An expectation value from energy bounds for a quadratic-plus-sextic potential in four dimensions

(a) A particle in four dimensions has H = −∇² + V with V = 9r⁶ − 4r² (ħ²/2m = 1). E₀ is its lowest energy. Enclose ⟨r²⟩₀, the average in the eigenstate of energy E₀.
(b) As in (a), with V = 9r⁶ − 9r².

Bounds are rounded outwards (lower ones down, upper ones up). Gaps and percentages come from the rounded numbers as printed.

(a) The ground state has no node, so work among radial states. Here ∇²ψ = ψ″ + 3ψ′/r, with weight r³.

If H + λO ≥ e, then E₀ + λ⟨O⟩₀ ≥ e. With an upper bound on E₀, each sign of λ bounds ⟨O⟩₀ from one side. Here O = r². Take ψ = (1 + 3r²)φ with φ = e^(−3r²), so that ψ′/φ = −18r³. Averaging over the normalized φ², ⟨rⁿ⁺²⟩/⟨rⁿ⟩ = (n + 4)/12, so ⟨r²⟩ = 1/3, ⟨r⁴⟩ = 1/6, ⟨r⁶⟩ = 1/9, ⟨r⁸⟩ = 5/54 and ⟨r¹⁰⟩ = 5/54. Then
  norm = ⟨9r⁴ + 6r² + 1⟩ = 3/2 + 2 + 1 = 9/2
  kinetic = ⟨324r⁶⟩ = 36
  potential = ⟨81r¹⁰ + 54r⁸ − 27r⁶ − 24r⁴ − 4r²⟩ = 15/2 + 5 − 3 − 4 − 4/3 = 25/6
and E₀ ≤ (36 + 25/6)/(9/2) = 241/27 < 8.926.

For real W(r), integrating ‖ψ′ + Wψ‖² by parts gives H = A†A + U, with A = d/dr + W and U = V + div W − W², where div W = W′ + 3W/r (it is enough to treat ψ that vanish near r = 0). As A†A ≥ 0, H ≥ inf U, and a number lies under U if the difference can be written with no negative term.

With λ = 5, V becomes 9r⁶ + r². For W = 7r³/4 + 11r/4,
  div W = 21r²/2 + 11 and W² = 49r⁶/16 + 77r⁴/8 + 121r²/16
  U = 95r⁶/16 − 77r⁴/8 + 63r²/16 + 11
  U − 11 = 95r⁶/16 − 77r⁴/8 + 63r²/16 = (95/16)r²(r² − 77/95)² + 7r²/190 ≥ 0
so H + 5O ≥ 11. Hence ⟨O⟩₀ ≥ (11 − 241/27)/5 = 56/135 > 0.414.

With λ = −5, V becomes 9r⁶ − 9r². For W = 11r³/5 + 7r/5,
  div W = 66r²/5 + 28/5 and W² = 121r⁶/25 + 154r⁴/25 + 49r²/25
  U = 104r⁶/25 − 154r⁴/25 + 56r²/25 + 28/5
  U − 89/16 = 104r⁶/25 − 154r⁴/25 + 56r²/25 + 3/80 = (r² − 3/4)²(104r²/25 + 1/15) + r⁴/75 ≥ 0
so H − 5O ≥ 89/16 > 5.562. Hence ⟨O⟩₀ ≤ (89/16 − 241/27)/(−5) = 1453/2160 < 0.673.

So 0.414 ≤ ⟨r²⟩₀ ≤ 0.673, a gap of 79% of the observable's standard deviation (0.326). Numerically (uncertified) ⟨r²⟩₀ ≈ 0.5450. On the same scale the lower bound misses it by 40%, and the upper by 39%.

(b) Take ψ = (1 + 5r²)φ with φ = e^(−3r²), so that ψ′/φ = 4r − 30r³. Averaging over the normalized φ², ⟨rⁿ⁺²⟩/⟨rⁿ⟩ = (n + 4)/12, so ⟨r²⟩ = 1/3, ⟨r⁴⟩ = 1/6, ⟨r⁶⟩ = 1/9, ⟨r⁸⟩ = 5/54 and ⟨r¹⁰⟩ = 5/54. Then
  norm = ⟨25r⁴ + 10r² + 1⟩ = 25/6 + 10/3 + 1 = 17/2
  kinetic = ⟨900r⁶ − 240r⁴ + 16r²⟩ = 100 − 40 + 16/3 = 196/3
  potential = ⟨225r¹⁰ + 90r⁸ − 216r⁶ − 90r⁴ − 9r²⟩ = 125/6 + 25/3 − 24 − 15 − 3 = −77/6
and E₀ ≤ (196/3 − 77/6)/(17/2) = 105/17 < 6.177.

With λ = 10, V becomes 9r⁶ + r². For W = 7r³/4 + 11r/4,
  div W = 21r²/2 + 11 and W² = 49r⁶/16 + 77r⁴/8 + 121r²/16
  U = 95r⁶/16 − 77r⁴/8 + 63r²/16 + 11
  U − 11 = 95r⁶/16 − 77r⁴/8 + 63r²/16 = (95/16)r²(r² − 77/95)² + 7r²/190 ≥ 0
so H + 10O ≥ 11. Hence ⟨O⟩₀ ≥ (11 − 105/17)/10 = 41/85 > 0.482.

With λ = −10, V becomes 9r⁶ − 19r². For W = 3r³ − r/10,
  div W = 18r² − 2/5 and W² = 9r⁶ − 3r⁴/5 + r²/100
  U = 3r⁴/5 − 101r²/100 − 2/5
  U + 5/6 = 3r⁴/5 − 101r²/100 + 13/30 = (3/5)(r² − 101/120)² + 199/24000 ≥ 0
so H − 10O ≥ −5/6 > −0.834. Hence ⟨O⟩₀ ≤ (−5/6 − 105/17)/(−10) = 143/204 < 0.701.

So 0.482 ≤ ⟨r²⟩₀ ≤ 0.701, a gap of 63% of the observable's standard deviation (0.345). Numerically (uncertified) ⟨r²⟩₀ ≈ 0.6018. On the same scale the lower bound misses it by 35%, and the upper by 29%.